Temple and Lehmann bounds for a harmonic trap with a Gaussian dimple in two dimensions, |m| = 1

In the continuum in two dimensions, H = −½∇² + V(r) (ħ = 1, unit mass), with V(r) = r²/2 − 20e^(−2r²). Bound the lowest level E with |m| = 1, using N-term polynomials in r times r^(3/2) e^(−3.5r) or in r² times r^(3/2) e^(−3r²) as reduced radial functions. Errors are relative to the kinetic energy.

Bounds are rounded outwards (lower ones down, upper ones up), and Temple's parameter ρ is rounded down. Errors and the gap come from the printed numbers.

Temple's bound, E ≥ ⟨H⟩ − σ²/(ρ − ⟨H⟩) with σ² = ⟨H²⟩ − ⟨H⟩², follows from (H − E)(H − ρ) ≥ 0. It needs a ρ above ⟨H⟩ and no higher than the rest of this sector's spectrum. Interval arithmetic shows V + 0.375/r² ≥ 2.024 + 0.84375/sinh²(1.5r) − 23.3172 sech²(1.5r). That Pöschl–Teller potential, a constant plus ½[α²s(s − 1)/sinh²(αr) − α²b(b + 1) sech²(αr)] with α = 1.5, s = 1.5 and b = 4.08, adds ½[−α²(b − s − 2n)²] to that constant for n nodes. It therefore has its second level at 2.024 + ½[−(1.5·0.58)²] ≈ 1.646, so take ρ = 1.6. For reference, node counting gives −5.1852387 < E < −5.1852386, with a kinetic energy near 5.68. The tables give the N-term Ritz upper bound, that state's variance and Temple bound, and Lehmann's lower bound. Brackets give errors from the middle of the node count's interval.

For u = r^(3/2) e^(−3.5r), Hu/u = 5.25/r − 6.125 + 0.5r² − 20e^(−2r²). ⟨1/r⟩ = 7/3 ≈ 2.333333, ⟨r²⟩ = 20/49 ≈ 0.4081633 and ⟨e^(−2r²)⟩ ≈ 0.5488619, so ⟨H⟩ ≈ −4.64816. The square is 27.5625/r² − 64.3125/r + 37.515625 + 5.25r − 6.125r² + 0.25r⁴ − 210e^(−2r²)/r + 245e^(−2r²) − 20r²e^(−2r²) + 400e^(−4r²), so ⟨H²⟩ ≈ 225.094 − 150.063 + 37.516 + 3.000 − 2.500 + 0.087 − 336.381 + 134.471 − 2.547 + 148.017 ≈ 56.694 and σ² ≈ 35.09. Temple subtracts 35.09/6.248 ≈ 5.616.
With u normalized and ru added, the matrices of 1, H and H² are S ≈ [[1, 0.571429], [0.571429, 0.408163]], H ≈ [[−4.64816, −2.89212], [−2.89212, −1.37248]] and G ≈ [[56.6943, 8.08851], [8.08851, 10.4234]]. From the unrounded entries, Ritz's equation is λ² − 0.435986λ − 24.3143 ≈ 0. Lehmann's bound, the best Temple bound in the span, is the root below ρ of det(G − ρH − λ(H − ρS)), here λ² − 61.0783λ − 353.339 ≈ 0.
N | Ritz | its σ² | its Temple bound | Lehmann
1 | −4.64 (9.6%) | 35.1 | −10.27 (90%) | −10.27 (90%)
2 | −4.717 (8.2%) | 21.5 | −8.13 (52%) | −5.33 (2.5%)
3 | −5.088 (1.7%) | 2.20 | −5.42 (4.1%) | −5.30 (2.0%)
4 | −5.171 (0.25%) | 1.82 | −5.44 (4.5%) | −5.281 (1.7%)
6 | −5.1777 (0.13%) | 0.962 | −5.32 (2.4%) | −5.210 (0.44%)
8 | −5.18486 (0.0067%) | 0.0387 | −5.1906 (0.094%) | −5.1889 (0.064%)
At N = 8 (2.4 s), the Ritz state's innermost 1% of probability carries 64% of σ², and its outermost 1% carries 10%.

For u = r^(3/2) e^(−3r²), Hu/u = 12 − 17.5r² − 20e^(−2r²). ⟨r²⟩ = 1/3 ≈ 0.333333 and ⟨e^(−2r²)⟩ = 9/16 = 0.5625, so ⟨H⟩ ≈ −5.08333. The square is 144 − 420r² + 306.25r⁴ − 480e^(−2r²) + 700r²e^(−2r²) + 400e^(−4r²), so ⟨H²⟩ ≈ 144.0000 − 140.0000 + 51.0417 − 270.0000 + 98.4375 + 144.0000 ≈ 27.479 and σ² ≈ 1.639. Temple subtracts 1.639/6.683 ≈ 0.2452.
Adding r²u gives S ≈ [[1, 0.333333], [0.333333, 0.166667]], H ≈ [[−5.08333, −1.72917], [−1.72917, −0.332465]] and G ≈ [[27.4792, 9.82517], [9.82517, 5.32851]]. From the unrounded entries, Ritz's equation is λ² + 0.484375λ − 23.3997 ≈ 0. Lehmann's is λ² − 3.16307λ − 44.9903 ≈ 0.
N | Ritz | its σ² | its Temple bound | Lehmann
1 | −5.08 (1.9%) | 1.64 | −5.33 (2.5%) | −5.33 (2.5%)
2 | −5.0855 (1.8%) | 1.703 | −5.35 (2.9%) | −5.31 (2.2%)
3 | −5.18019 (0.089%) | 0.0887 | −5.1933 (0.14%) | −5.1910 (0.10%)
4 | −5.1813 (0.069%) | 0.0983 | −5.196 (0.19%) | −5.1900 (0.084%)
6 | −5.18499 (0.0044%) | 0.00749 | −5.18610 (0.015%) | −5.18554 (0.0053%)
8 | −5.185217 (0.00038%) | 0.000741 | −5.185327 (0.0016%) | −5.185268 (0.00052%)
At N = 8 (90 ms), the Ritz state's innermost 1% of probability carries 5% of σ², and its outermost 1% carries 60%. The node count's ρ = 1.91 would take Lehmann's bound to −5.185250 (0.00020%).

With ρ = 1.6, the tables give at best −5.185268 ≤ E ≤ −5.185217, a gap of 0.00090%.